The 1sσ level of OB¹²⁺ at R = 0.5 bohr

An electron in ℝ³ has H = −½Δ − 8/r_A − 5/r_B in atomic units, with A and B fixed 0.5 apart. In ξ = (r_A+r_B)/0.5 and η = (r_B−r_A)/0.5, 1sσ has axial angular momentum m = 0, no node in ξ and no node in η. We enclose the 1sσ eigenvalue E.

Bounds are rounded outwards (lower ones down, upper ones up). Gaps and percentages come from the printed numbers, unless stated otherwise.

At R = 0 the level is the 1s state of charge 13, at −169/2. At large R, 1sσ becomes A's n = 1 parabolic state with n₁ = 0, n₂ = 0, at −32. The multipole series −32 − 5/R estimates −42.00, without proof.

With E = −8p², 2r_Ar_B(H−E) splits into
X = −∂(ξ²−1)∂ + p²(ξ²−1) − 6.5ξ on ξ > 1 and Y = −∂(1−η²)∂ + p²(1−η²) − 1.5η on |η| < 1.
Let α be X's lowest eigenvalue, and β Y's lowest. Both grow with p, and they cancel at the p of 1sσ. So any p and λ with α ≥ λ ≥ −β prove E ≥ −8p², and the reverse inequalities prove the reverse.

For a lower bound take p = 2.31 and λ = −2.32, and put ν = 6.5/2p = 325/231 and x = 4.62(ξ−1). Expand in Laguerre functions, f = e^(−x/2) Σ cₖLₖ(x). X is the diagonal 9.24(k+1/2) − ν(ν−1) − 6.5, plus D†D with D = x d/dx + x/2 − 94/231. D†D is a sum of squares that link neighbouring k. Dropping the squares that reach k ≥ 2 can only lower X + 2.32. It leaves a diagonal tail ≥ 18.3 and this form, exact in the proof and rounded here:
−0.1325c₀² + 9.107c₁² + (0.4069c₀ + c₁)².
Gaussian elimination, here and below on the exact form, gives the pivots 0.0331 (c₀), 5.10 (c₁). Each negative one counts an eigenvalue under λ, and with no negative pivot, α ≥ −2.32.

On series Σ (2l+1)uₗPₗ(η) of Legendre polynomials, Y − 2.32 has the form Σ [(2l+1)(l²+l−3.82)uₗ² + 1.5(l+1)(uₗ−uₗ₊₁)² + 5.3361(l+1)(l+2)(uₗ−uₗ₊₂)²/(2l+3)]. Dropping the squares that reach l ≥ 6 leaves a tail ≥ 38.18 and this symmetric 6×6 band matrix:
l | diagonal | to l+1 | to l+2 | pivot
0 | 1.237 | −1.5 | −3.557 | 1.24
1 | 5.443 | −3 | −6.403 | 3.62
2 | 31.11 | −4.5 | −9.148 | 6.13
3 | 86.02 | −6 | −11.86 | 25.2
4 | 168.3 | −7.5 | – | 114
5 | 307.3 | – | – | 297
With no negative pivot, β ≥ 2.32 and E ≥ −8(2.31)² ≥ −42.69.

For an upper bound keep every square, but set the coefficients with k ≥ 2 or l ≥ 6 to zero, which can only raise α and β. At p = 2.29, λ = −2.35 and ν = 325/229, X + 2.35 gives
−0.1650c₀² + 8.995c₁² + (0.4192c₀ + c₁)² + (−0.5808c₁)²,
which is about −0.34 at (c₀, c₁) = (16, −1), so α < −2.35. Y − 2.35 gives Σ [(2l+1)(l²+l−3.85)uₗ² + 1.5(l+1)(uₗ−uₗ₊₁)² + 5.2441(l+1)(l+2)(uₗ−uₗ₊₂)²/(2l+3)], which is about −0.31 at (u₀, u₁, u₂, u₃, u₄, u₅) = (16, 7, 3, 1, 0, 0). So β < 2.35 and E < −41.95.

Keeping N Laguerre and L Legendre terms, and tuning p, gives these bounds on E. The spreads are the distances between the two bounds on α, and on β, at the true p.
N | L | α spread | β spread | lower | upper | gap/(−E) | time
0 | 0 | – | – | −124 | none | – | 8 ms
2 | 2 | 0.0006 | 3 | −96.3 | −38.4 | 137% | 10 ms
2 | 4 | 0.0006 | 0.2 | −44.2 | −42.2 | 4.7% | 7 ms
2 | 6 | 0.0006 | 0.0009 | −42.368 | −42.355 | 0.031% | 6 ms
3 | 8 | 1×10⁻⁵ | 1×10⁻⁶ | −42.356528 | −42.356438 | 0.00021% | 7 ms
4 | 8 | 4×10⁻⁷ | 1×10⁻⁶ | −42.356465 | −42.356453 | 2.8×10⁻⁵% | 7 ms
5 | 10 | 2×10⁻⁸ | 4×10⁻¹⁰ | −42.35645492 | −42.35645474 | 4.2×10⁻⁷% | 7 ms
The first row, with no squares, solves 2p + 3.25/p − 10.5625/p² = 8. With long cuts but one whole group of squares omitted, the bound is −92.3 without p²(1−η²) (118% too low), −48.4 without 1.5(1−η) (14% too low) and −43.6 without D†D (2.9% too low). The estimate −42.00 was 0.84% too high.

Uncertified, the eigenfunctions of X and Y for 1sσ have ⟨ξ⟩ = 1.235, ⟨ξ²⟩ = 1.580, ⟨η⟩ = 0.690 and ⟨η²⟩ = 0.591. So ⟨1/r_A⟩ = 4(1.235 + 0.690)/(1.580 − 0.591) = 7.79, ⟨1/r_B⟩ = 4(1.235 − 0.690)/(1.580 − 0.591) = 2.20. Their unrounded values give ⟨−½Δ⟩ = 31.0 and, by the virial theorem, dE/dR = 23.

Changing the number of ξ nodes from 0, cuts that reach a gap of 0.01% before rounding give:
level | ξ, η nodes | p | N | L | E
1sσ | 0, 0 | 2.3 | 3 | 7 | [−42.357, −42.356]
2sσ | 1, 0 | 1.3 | 4 | 5 | [−13.870, −13.868]
3sσ | 2, 0 | 0.93 | 5 | 5 | [−6.9819, −6.9813]
4sσ | 3, 0 | 0.73 | 8 | 4 | [−4.2058, −4.2054]
5sσ | 4, 0 | 0.59 | 13 | 4 | [−2.8097, −2.8095]
Written as −169/(2(n−δ)²), their midpoints have the quantum defects δ ≈ −0.412, −0.468, −0.479, −0.482 and −0.484.